Density-matrix conditions for a seven-site cluster with nine bonds in the Hubbard model

The seven sites have one orbital each, and the nine bonds are 1–2–3–4–5, 1–5, 1–6, 1–7, 3–7 and 4–6. The Hamiltonian is H = −t Σ hᵢⱼ + U Σ nᵢ↑nᵢ↓, where hᵢⱼ = Σσ (c†ᵢσ cⱼσ + h.c.) hops along a bond. Here t = 1 and U = 8, so energies are in units of t.

We bound E₀, the lowest energy of this finite lattice model with five electrons and any spin, by minimizing ⟨H⟩ under conditions that every two-electron density matrix obeys. The dual solutions are verified in interval arithmetic.

Bounds are rounded outwards (lower ones down, upper ones up). Gaps, gains and their percentages come from the printed numbers.

The one-electron levels are −2.681, −1, −0.642, 0 (twice), 2 and 2.323, so five free electrons leave an open shell, with one in the orbital at −0.642. The best determinant found, with Sᶻ = 3/2, gives E₀ ≤ −4.329 and a Lanczos vector of spin 1/2 over 735 determinants gives E₀ ≤ −5.219, a correlation energy of 0.890.

Averaged over spin rotations and the eight permutations of the sites that preserve H, the one- and two-electron density matrices have 156 distinct entries, which fix ⟨H⟩ and are tied by ⟨Σnᵢ⟩ = 5 and ⟨c†c(Σnᵢ − 5)⟩ = 0. Condition D asks for ⟨A†A⟩ ≥ 0 for every combination A of products cc, which gives blocks of 28 singlet and 21 triplet pairs. Alone, it lets all 10 electron pairs take the ground state of two electrons with the one-body terms divided by 4. That energy is at least −1.1593 for a singlet and −0.9204 for a triplet, so E₀ ≥ 10×(−1.1593) = −11.5930. This puts 4.33 electrons in one orbital.

Q does the same for c†c†, and G for c†c less a constant, with 49 charge and 49 spin operators. T1 and T2 ask for ⟨A†A + AA†⟩ ≥ 0 with A made of ccc or of c†cc, in which three-electron terms cancel; T2 has 343 spin-½ and 147 spin-3/2 operators. Symmetry splits the blocks further.

conditions | largest block | seconds | E₀ ≥ | gap/correlation energy
DQ | 11 | 0.07 | −6.646 | 160%
DG | 15 | 0.1 | −5.848 | 71%
DQG | 15 | 0.1 | −5.760 | 61%
DQG + T1 | 30 | 0.3 | −5.581 | 41%
DQG + T2 terms within a bond | 18 | 0.2 | −5.758 | 61%
DQG + T2 terms on any two sites | 39 | 0.2 | −5.691 | 53%
DQG + T1 + T2 | 93 | 1.3 | −5.383 | 18%
DQG at Sᶻ = ½, without the spin average | 29 | 0.6 | −5.602 | 43%

The optima found violate the missing conditions by these lowest eigenvalues, for A with a unit vector of coefficients over distinct products of spin orbitals.

optimum | Q (singlet, triplet) | G (charge, spin) | T1 (spin ½, 3/2) | T2 (spin ½, 3/2)
D | −1.3, −1.3 | −1.3, −6.5 | −1.4, −1.4 | −6.5, −6.5
DQ | imposed | −0.21, −0.37 | −0.12, −0.083 | −0.38, −0.41
DG | −0.053, ≥ 0 | imposed | −0.076, −0.0028 | −0.099, −0.037
DQG | imposed | imposed | −0.076, ≥ 0 | −0.11, −0.035
DQG + T1 | imposed | imposed | imposed | −0.041, −0.042

A most violated T2 operator at the DQG optimum has 2%, 43% and 55% of its weight on one, two and three sites. Of the 0.377 that T1 and T2 gain together, T1 alone brings 47% and T2 within bonds 1%. Taking one block out of DQG lowers its unrounded bound by 2.641 for D's singlets, 0.313 for G's spin block, 0.088 for Q's singlets, 0.049 for D's triplets and 0.024 for G's charge block, and by under 0.001 for Q's triplets. Some of the uncertified optimal moments compare with the symmetry-averaged trial state's as follows.

moment | DQ | DQG | all five | trial state
⟨n₁⟩ | 0.727 | 0.684 | 0.682 | 0.691
⟨n₂⟩ | 0.684 | 0.721 | 0.719 | 0.717
⟨n₃⟩ | 0.768 | 0.717 | 0.721 | 0.720
⟨n₁↑n₁↓⟩ | 0.007 | 0.015 | 0.025 | 0.031
⟨n₂↑n₂↓⟩ | 0.002 | 0.005 | 0.007 | 0.008
⟨n₃↑n₃↓⟩ | 0.007 | 0.011 | 0.017 | 0.022
⟨h₁₂⟩ | 0.698 | 0.657 | 0.664 | 0.666
⟨h₂₃⟩ | 0.916 | 0.770 | 0.707 | 0.694
⟨h₃₄⟩ | 0.431 | 0.522 | 0.612 | 0.646
⟨S₁·S₂⟩ | −0.144 | −0.091 | −0.097 | −0.089
⟨S₂·S₃⟩ | −0.310 | −0.155 | −0.120 | −0.107
⟨S₃·S₄⟩ | −0.015 | −0.006 | −0.016 | 0.009
natural occupation 2 | 1.834 | 1.468 | 1.432 | 1.504
natural occupation 3 | 0.758 | 0.776 | 0.874 | 0.970
natural occupation 4 | 0.166 | 0.410 | 0.385 | 0.333

As U varies, the first three rungs give these lower bounds.

U | best determinant | trial spin | E₀ ≤ | DQ | DG | DQG | last gap/correlation energy
−4 | −12.592 | 1/2 | −13.123 | −41.450 | −14.249 | −14.240 | 210%
1 | −7.150 | 1/2 | −7.240 | −7.423 | −7.276 | −7.266 | 29%
2 | −6.324 | 1/2 | −6.665 | −7.131 | −6.779 | −6.754 | 26%
4 | −5.204 | 1/2 | −5.918 | −6.854 | −6.232 | −6.182 | 37%
8 | −4.329 | 1/2 | −5.219 | −6.646 | −5.848 | −5.760 | 61%
16 | −4.323 | 1/2 | −4.743 | −6.516 | −5.633 | −5.514 | 184%